The order of the levels of the tanh-regularized Coulomb potential

In the continuum in three dimensions, H = −½∇² + V(r) in atomic units, with V(r) = −tanh(0.02r)/r. A level's label starts with its number of radial nodes plus ℓ + 1. In what order do the lowest levels come, and how short a proof does each step have?

Bounds are rounded outwards (lower ones down, upper ones up), and each staircase's heights away from the curve that it bounds, sometimes with an extra margin. Gaps between levels come from the printed numbers.

At a fixed energy ε, w = √r times the radial function obeys w″ = Qw in the variable ln r, with Q = (ℓ + ½)² + 2r²(V − ε). By Sturm's theorem its zeros count the sector's levels below ε, and raising Q can only remove zeros. So a staircase above Q can prove that one level is below ε, and a staircase below Q that the next is above. The table lists consecutive levels from a validated integration, with the running number of states, not counting spin. It then gives the gap to the next level, between the middles of their intervals and relative to the lower one's binding energy, a separating ε, and the fewest steps found for the two staircases, with at most 60 each and round radii.

level | E between | states | gap | ε | steps
1s | −0.01683 and −0.01682 | 1 | 12% | −0.0159 | 7 + 3
2p | −0.01489 and −0.01488 | 4 | 11% | −0.0144 | 11 + 7
2s | −0.013300 and −0.013299 | 5 | 1.5% | – | none found
3d | −0.013107 and −0.013106 | 10 | 10% | −0.0127 | 12 + 7
3p | −0.011772 and −0.011771 | 13 | 2.5% | −0.0116 | 52 + 23
4f | −0.011474 and −0.011473 | 20 | 8.2% | −0.0112 | 15 + 18
3s | −0.010536 and −0.010535 | 21 | 1.6% | – | none found
4d | −0.010371 and −0.010370 | 26 | 3.7% | −0.0101 | 27 + 22
5g | −0.009987 and −0.009986 | 35 | – | – | –

Three of these pairs of staircases are written out below. On a step of height ±k², let a be k times its length in ln r. Then y = w′/w becomes k(y + k tanh a)/(k + y tanh a) for +k², and k(y − k tan a)/(k + y tan a) for −k². A finite first step starts w at y = k, and the last step adds a zero if it's entered with y < −k. A wall is an infinitely high step, which starts w at zero or ends the count. Each row gives the radius where a step ends, its height (proved in interval arithmetic), a, the new y and the zeros so far. The proof itself uses unrounded a and y.

For 2p < −0.0144, Q = 2.25 + 0.0288r² − 2r tanh(0.02r), and a staircase above Q must give at least one zero:
r | height | a | y | zeros
12.5 | 2.26 | – | 1.503 | 0
17.5 | 0.63 | 0.2671 | 1.145 | 0
22 | −0.7 | 0.1915 | 0.7766 | 0
26 | −2.01 | 0.2368 | 0.3837 | 0
30 | −3.12 | 0.2528 | −0.06870 | 0
44 | −4.05 | 0.7708 | −2.092 | 0
50 | −1.9 | 0.1762 | −3.204 | 0
57 | 2.98 | 0.2262 | −4.802 | 0
66 | 13.29 | 0.5344 | −8.480 | 0
88 | 59.4 | 2.217 | 12.80 | 1
∞ | wall | – | – | 1

For 2s > −0.0144, Q = 0.25 + 0.0288r² − 2r tanh(0.02r), and a staircase below Q must give at most one zero:
r | height | a | y | zeros
3.9 | 0.08 | – | 0.2828 | 0
8.2 | −0.48 | 0.5149 | −0.08866 | 0
12.5 | −1.38 | 0.4953 | −0.7539 | 0
18 | −2.85 | 0.6156 | −2.847 | 0
54 | −6.89 | 2.884 | −1.676 | 1
67 | −1.44 | 0.2589 | −3.163 | 1
∞ | 12.72 | – | k ≈ 3.567 | 1

For 3d < −0.0127, Q = 6.25 + 0.0254r² − 2r tanh(0.02r), and a staircase above Q must give at least one zero:
r | height | a | y | zeros
17 | 6.26 | – | 2.502 | 0
22.5 | 2.46 | 0.4396 | 1.898 | 0
27 | 0.13 | 0.06574 | 1.428 | 0
31 | −1.85 | 0.1879 | 0.9751 | 0
35 | −3.51 | 0.2274 | 0.4834 | 0
39 | −4.94 | 0.2405 | −0.05860 | 0
52 | −5.96 | 0.7023 | −2.169 | 0
58 | −3.54 | 0.2055 | −3.370 | 0
65 | 1.55 | 0.1419 | −5.165 | 0
75 | 13.36 | 0.5231 | −10.60 | 0
100 | 67.45 | 2.363 | 9.445 | 1
∞ | wall | – | – | 1

For 3p > −0.0127, Q = 2.25 + 0.0254r² − 2r tanh(0.02r), and a staircase below Q must give at most one zero:
r | height | a | y | zeros
10.5 | 0.7 | – | 0.8367 | 0
15.5 | −1 | 0.3895 | 0.3173 | 0
20 | −2.8 | 0.4265 | −0.4079 | 0
26.5 | −5.7 | 0.6719 | −2.669 | 0
64 | −10.8 | 2.898 | −1.540 | 1
78 | −3.4 | 0.3648 | −3.296 | 1
∞ | 13.9 | – | k ≈ 3.728 | 1

For 4f < −0.0112, Q = 12.25 + 0.0224r² − 2r tanh(0.02r), and a staircase above Q must give at least one zero:
r | height | a | y | zeros
21 | 12.26 | – | 3.501 | 0
27 | 5.46 | 0.5872 | 2.644 | 0
31 | 1.96 | 0.1934 | 2.139 | 0
35 | −0.39 | 0.07579 | 1.660 | 0
39 | −2.61 | 0.1748 | 1.164 | 0
43 | −4.59 | 0.2092 | 0.6355 | 0
47 | −6.21 | 0.2217 | 0.06988 | 0
59 | −7.37 | 0.6173 | −1.824 | 0
64 | −5.62 | 0.1928 | −2.691 | 0
69 | −2.67 | 0.1229 | −3.632 | 0
74 | 1.5 | 0.08568 | −4.725 | 0
81 | 9.43 | 0.2776 | −6.672 | 0
91 | 25.06 | 0.5827 | −13.45 | 0
120 | 98.73 | 2.749 | 10.49 | 1
∞ | wall | – | – | 1

For 3s > −0.0112, Q = 0.25 + 0.0224r² − 2r tanh(0.02r), and a staircase below Q must give at most two zeros:
r | height | a | y | zeros
2.9 | 0.1 | – | 0.3162 | 0
4.4 | −0.1 | 0.1318 | 0.2422 | 0
6 | −0.4 | 0.1962 | 0.1083 | 0
7.7 | −0.8 | 0.2231 | −0.09215 | 0
9.3 | −1.3 | 0.2153 | −0.3476 | 0
11.5 | −2 | 0.3003 | −0.8502 | 0
13.5 | −2.8 | 0.2683 | −1.523 | 0
15.5 | −3.7 | 0.2657 | −2.609 | 0
19 | −5.5 | 0.4775 | −9.005 | 0
29.5 | −11.6 | 1.498 | 1.578 | 1
34 | −14.1 | 0.5331 | −0.5107 | 1
39 | −16.6 | 0.5590 | −3.320 | 1
66 | −20.2 | 2.364 | 0.6376 | 2
72 | −16.6 | 0.3545 | −0.8229 | 2
79 | −12.4 | 0.3267 | −2.190 | 2
87 | −5.1 | 0.2178 | −3.424 | 2
98 | 6.1 | 0.2941 | −4.503 | 2
∞ | 27 | – | k ≈ 5.196 | 2